Borromean windows of ABCD and its parts, in barrier-ringed wells

Particles move in the three-dimensional continuum at zero total momentum, with H = Σkᵢpᵢ² + gΣxᵢⱼ v(rᵢⱼ), p = −i∇ and v(r) = −exp(−r²) + 0.05 exp(−(r/4)²). Here k = ħ²/2m is 1 for A, 1/4 for B, 1/2 for C and 1 for D, and x is 1 for AB, 1 for AC, 1.1 for AD, 0 for BC, 0.8 for BD and 0.96 for CD. For ABC, ABD, ACD, BCD and ABCD, numbered as written, bound the critical g above which H has negative spectrum. Which can be bound while none of their parts is?

Bounds are rounded outwards (lower ones down, upper ones up), which can only narrow a proved window. The table's ratios come from the printed bounds, and are also rounded outwards.

Counting nodes at zero energy shows that p² + gv first binds at g₀ ∈ [3.8762, 3.8763]. So a pair binds at g₀(kᵢ + kⱼ)/x, which is in [4.845, 4.846] for AB, [5.814, 5.815] for AC, [7.047, 7.048] for AD, [6.056, 6.057] for BD and [6.056, 6.057] for CD.
If the kinetic energy T is at least Σaᵢⱼpᵢⱼ², with each pᵢⱼ conjugate to rᵢⱼ, then H ≥ 0 for g ≤ g₀ min(a/x). The naive shares (kᵢ + kⱼ)/(number of bodies − 1) drop each pair's overall motion, and Hall and Post's (kᵢ + kⱼ)(mᵢ + mⱼ)/Σm do not. Better still, take a simplex with squared edges Dᵢⱼ, put (Dⱼₗ − Dᵢₗ)/2Dᵢⱼ of each spectator's pₗ into pᵢⱼ, match T whenever pᵢ = −pⱼ and the rest vanish, and tune D until a is nearly proportional to x. Shares and their equations are exact rationals, used unrounded, and decimals of a/x are rounded down. In the other direction, a trial state has negative energy above g = ⟨T⟩/⟨−Σxv⟩.

ABC. For AB and AC, the naive a/x = (5/8, 3/4) gives 2.422, and Hall and Post's (25/28, 9/14) gives 2.491. Edges D₁₂ = 31, D₁₃ = 55 and D₂₃ = 51 give p₁₂ = (p₁ − p₂)/2 − (2/31)p₃, p₁₃ = (p₁ − p₃)/2 + (2/11)p₂ and p₂₃ = (p₂ − p₃)/2 + (4/17)p₁. Matching needs
a₁₂ + 0.1012 a₁₃ + 0.0701 a₂₃ ≈ 1.25
0.3187 a₁₂ + a₁₃ + 0.5407 a₂₃ ≈ 1.5
0.1896 a₁₂ + 0.4649 a₁₃ + a₂₃ ≈ 0.75
so T ≈ 1.135 p₁₂² + 1.134 p₁₃² + 0.007478 p₂₃². Now a/x ≥ (1.134, 1.134), and nothing binds up to 4.395.

ABD. For AB, AD and BD, the naive a/x = (5/8, 10/11, 25/32) gives 2.422, and Hall and Post's (25/24, 20/33, 1.302) gives only 2.349. Edges D₁₂ = 27, D₁₃ = 43 and D₂₃ = 33 give p₁₂ = (p₁ − p₂)/2 − (5/27)p₃, p₁₃ = (p₁ − p₃)/2 + (3/43)p₂ and p₂₃ = (p₂ − p₃)/2 + (8/33)p₁. Matching needs
a₁₂ + 0.1851 a₁₃ + 0.0663 a₂₃ ≈ 1.25
0.4695 a₁₂ + a₁₃ + 0.5512 a₂₃ ≈ 2
0.0991 a₁₂ + 0.3246 a₁₃ + a₂₃ ≈ 1.25
so T ≈ 0.9946 p₁₂² + 1.094 p₁₃² + 0.7962 p₂₃². Now a/x ≥ (0.9946, 0.9946, 0.9952), and nothing binds up to 3.855.

ACD. For AC, AD and CD, the naive a/x = (3/4, 10/11, 25/32) gives 2.907, and Hall and Post's (9/8, 10/11, 1.171) gives 3.523. Edges D₁₂ = 30, D₁₃ = 38 and D₂₃ = 31 give p₁₂ = (p₁ − p₂)/2 − (7/60)p₃, p₁₃ = (p₁ − p₃)/2 + (1/76)p₂ and p₂₃ = (p₂ − p₃)/2 + (4/31)p₁. Matching needs
a₁₂ + 0.2370 a₁₃ + 0.1376 a₂₃ ≈ 1.5
0.3803 a₁₂ + a₁₃ + 0.3957 a₂₃ ≈ 2
0.1469 a₁₂ + 0.2633 a₁₃ + a₂₃ ≈ 1.5
so T ≈ 1.078 p₁₂² + 1.182 p₁₃² + 1.030 p₂₃². Now a/x ≥ (1.077, 1.074, 1.073), and nothing binds up to 4.159.

BCD. For BD and CD, the naive a/x = (25/32, 25/32) gives 3.028, and Hall and Post's (1.116, 0.6696) gives only 2.595. Edges D₁₂ = 51, D₁₃ = 41 and D₂₃ = 49 give p₁₂ = (p₁ − p₂)/2 + (4/51)p₃, p₁₃ = (p₁ − p₃)/2 − (1/41)p₂ and p₂₃ = (p₂ − p₃)/2 − (5/49)p₁. Matching needs
a₁₂ + 0.2750 a₁₃ + 0.3625 a₂₃ ≈ 0.75
0.1777 a₁₂ + a₁₃ + 0.1584 a₂₃ ≈ 1.25
0.3346 a₁₂ + 0.2262 a₁₃ + a₂₃ ≈ 1.5
so T ≈ 0.004290 p₁₂² + 1.050 p₁₃² + 1.261 p₂₃². Now a/x ≥ (1.311, 1.313), and nothing binds up to 5.081.

ABCD. For AB, AC, AD, BD and CD, the naive a/x = (5/12, 1/2, 20/33, 25/48, 25/48) gives 1.615, and Hall and Post's (25/32, 9/16, 5/11, 0.9765, 0.5859) gives 1.761. Edges D₁₂ = 88, D₁₃ = 117, D₁₄ = 124, D₂₃ = 104, D₂₄ = 100 and D₃₄ = 123 give p₁₂ = (p₁ − p₂)/2 − (13/176)p₃ − (3/22)p₄, p₁₃ = (p₁ − p₃)/2 + (8/117)p₂ − (1/234)p₄, p₁₄ = (p₁ − p₄)/2 + (3/62)p₂ + (3/124)p₃, p₂₃ = (p₂ − p₃)/2 + (29/208)p₁ + (23/208)p₄, p₂₄ = (p₂ − p₄)/2 + (9/50)p₁ + (19/200)p₃ and p₃₄ = (p₃ − p₄)/2 + (7/246)p₁ − (2/123)p₂. Matching needs
a₁₂ + 0.1863 a₁₃ + 0.2040 a₁₄ + 0.1300 a₂₃ + 0.1024 a₂₄ + 0.0020 a₃₄ ≈ 1.25
0.3293 a₁₂ + a₁₃ + 0.2264 a₁₄ + 0.4089 a₂₃ + 0.0072 a₂₄ + 0.2224 a₃₄ ≈ 1.5
0.4050 a₁₂ + 0.2543 a₁₃ + a₁₄ + 0.00083 a₂₃ + 0.4624 a₂₄ + 0.2793 a₃₄ ≈ 2
0.1816 a₁₂ + 0.3231 a₁₃ + 0.00059 a₁₄ + a₂₃ + 0.1640 a₂₄ + 0.2665 a₃₄ ≈ 0.75
0.1322 a₁₂ + 0.0053 a₁₃ + 0.3007 a₁₄ + 0.1517 a₂₃ + a₂₄ + 0.2340 a₃₄ ≈ 1.25
0.0039 a₁₂ + 0.2457 a₁₃ + 0.2748 a₁₄ + 0.3728 a₂₃ + 0.3540 a₂₄ + a₃₄ ≈ 1.5
so T ≈ 0.8374 p₁₂² + 0.8320 p₁₃² + 0.9151 p₁₄² + 0.004920 p₂₃² + 0.6714 p₂₄² + 0.8013 p₃₄². Now a/x ≥ (0.8373, 0.8320, 0.8318, 0.8393, 0.8346), and nothing binds up to 3.224.

Sums of correlated Gaussians (their number and time in brackets) give upper bounds. The last column is the critical g relative to the g at which one of the cluster's pairs first binds, so it is at most 1.
cluster | critical g ≥ | ≤, small basis | ≤, large basis | ratio
ABC | 4.395 | 4.762 (8, 0.1 s) | 4.748 (32, 0.6 s) | [0.906, 0.980]
ABD | 3.855 | 4.264 (8, 0.1 s) | 4.254 (32, 0.9 s) | [0.795, 0.879]
ACD | 4.159 | 4.600 (8, 0.1 s) | 4.589 (32, 0.9 s) | [0.715, 0.790]
BCD | 5.081 | 5.473 (8, 0.1 s) | 5.461 (32, 0.8 s) | [0.838, 0.902]
ABCD | 3.224 | 3.673 (10, 0.2 s) | 3.658 (48, 3.1 s) | [0.665, 0.756]
ABC is bound with no bound part for 4.748 < g ≤ 4.845. ABD is bound with no bound part for 4.254 < g ≤ 4.845. ACD is bound with no bound part for 4.589 < g ≤ 5.814. BCD is bound with no bound part for 5.461 < g ≤ 6.056. ABCD is bound with no bound part for 3.658 < g ≤ 3.855.